A two-dimensional donor in a magnetic field: moment bounds

In effective atomic units H = ½(p + A)² − 1/r in the continuum plane, with A_φ = 0.25r and no spin. Enclose E, the lowest level that goes as e^(imφ) with m = −4.

Bounds are rounded outwards (lower ones down, upper ones up). Gaps and percentages come from the printed numbers.

The radial potential is 8/r² − 1/r − 1 + 0.03125r². Without the charge, the lowest radial function is g = r⁴ exp(−0.125r²), at 0.25. Write E = 0.25 − b. Then b > 0, and dropping the r² term gives b ≤ 413/324.

The true radial function ψ is positive, so μⱼ = ∫rʲgψ dr are moments of a positive measure. Testing the equation against rʲg gives (b + 0.25j)μⱼ₊₁ = μⱼ + ½j(j + 8)μⱼ₋₁. From μ₀ = 1,
  μ₁ = 1/b
  μ₂ = (μ₁ + (9/2)μ₀)/(b + 0.25) = (4 + 18b)/[b(1 + 4b)]
  μ₃ = (μ₂ + 10μ₁)/(b + 0.5) = (28 + 116b)/[b(1 + 4b)(1 + 2b)]
  μ₄ = (μ₃ + (33/2)μ₂)/(b + 0.75) = (376 + 2180b + 2376b²)/[b(1 + 4b)(1 + 2b)(3 + 4b)]
  μ₅ = (μ₄ + 24μ₃)/(b + 1) = (2392 + 13220b + 13512b²)/[b(1 + 4b)(1 + 2b)(3 + 4b)(1 + b)]
  μ₆ = (μ₅ + (65/2)μ₄)/(b + 1.25) = (58448 + 385160b + 646328b² + 308880b³)/[b(1 + 4b)(1 + 2b)(3 + 4b)(1 + b)(5 + 4b)]

So every Hankel determinant of the moments is positive. Each is cleared of positive factors here, and solved within the interval left so far.
  μ₀μ₂ − μ₁²: −1 + 18b² > 0, so b ≥ 0.23570.
  μ₁μ₃ − μ₂²: 3 + 13b − 37b² − 162b³ > 0, so b ≤ 0.28394.
  3×3, from μ₀ to μ₄: 26 + 83b − 1284b² − 5412b³ + 10128b⁴ + 65840b⁵ + 62208b⁶ > 0, so b ≥ 0.24857.
  3×3, from μ₁ to μ₅: −10 + 4431b + 49648b² + 115914b³ − 514344b⁴ − 2844280b⁵ − 4421552b⁶ − 2239488b⁷ > 0, so b ≤ 0.25014.
  4×4, from μ₀ to μ₆: 5852 + 314860b + 3944023b² + 14418200b³ − 55535376b⁴ − 597937792b⁵ − 1429036528b⁶ + 1945439744b⁷ + 17631683712b⁸ + 40663640064b⁹ + 46591915776b¹⁰ + 27031154688b¹¹ + 6306398208b¹² > 0, so b ≥ 0.24922.

To illustrate, take b a little off the final result. At b = 0.247, μ₁ to μ₄ are 4.048583, 17.20037, 77.22383 and 362.1163, and the matrix from μ₀ has pivots 1.00, 0.809 and −4.9. At b = 0.251, μ₁ to μ₅ are 3.98406, 16.9343, 75.5991, 354.660 and 1733.84, and the matrix from μ₁ has pivots 3.98, 3.62 and −7.5. So both are excluded.

Exact root isolation continues this, with abs(b) taken at the last upper bound:
last moment | degree in b | b ≥ | b ≤ | gap/abs(b) | seconds
μ₂ | 2 | 0.2 | 1.3 | 4.4 | <0.001
μ₃ | 3 | 0.235 | 0.284 | 0.20 | <0.001
μ₄ | 6 | 0.248 | 0.284 | 0.14 | 0.002
μ₅ | 7 | 0.2485 | 0.2502 | 0.0068 | 0.004
μ₆ | 12 | 0.24922 | 0.25014 | 0.0037 | 0.006
μ₇ | 14 | 0.249228 | 0.249297 | 2.8e-4 | 0.007
μ₈ | 20 | 0.249260 | 0.249297 | 1.5e-4 | 0.01
μ₉ | 22 | 0.2492608 | 0.2492643 | 1.4e-5 | 0.01
μ₁₀ | 30 | 0.2492626 | 0.2492643 | 6.8e-6 | 0.03
μ₁₁ | 33 | 0.24926262 | 0.24926281 | 7.6e-7 | 0.05
So 0.00073719 ≤ E ≤ 0.00073738. First-order theory gives b ≈ √0.25·Γ(9/2)/Γ(5) ≈ 0.24233, which understates the binding by 2.8%.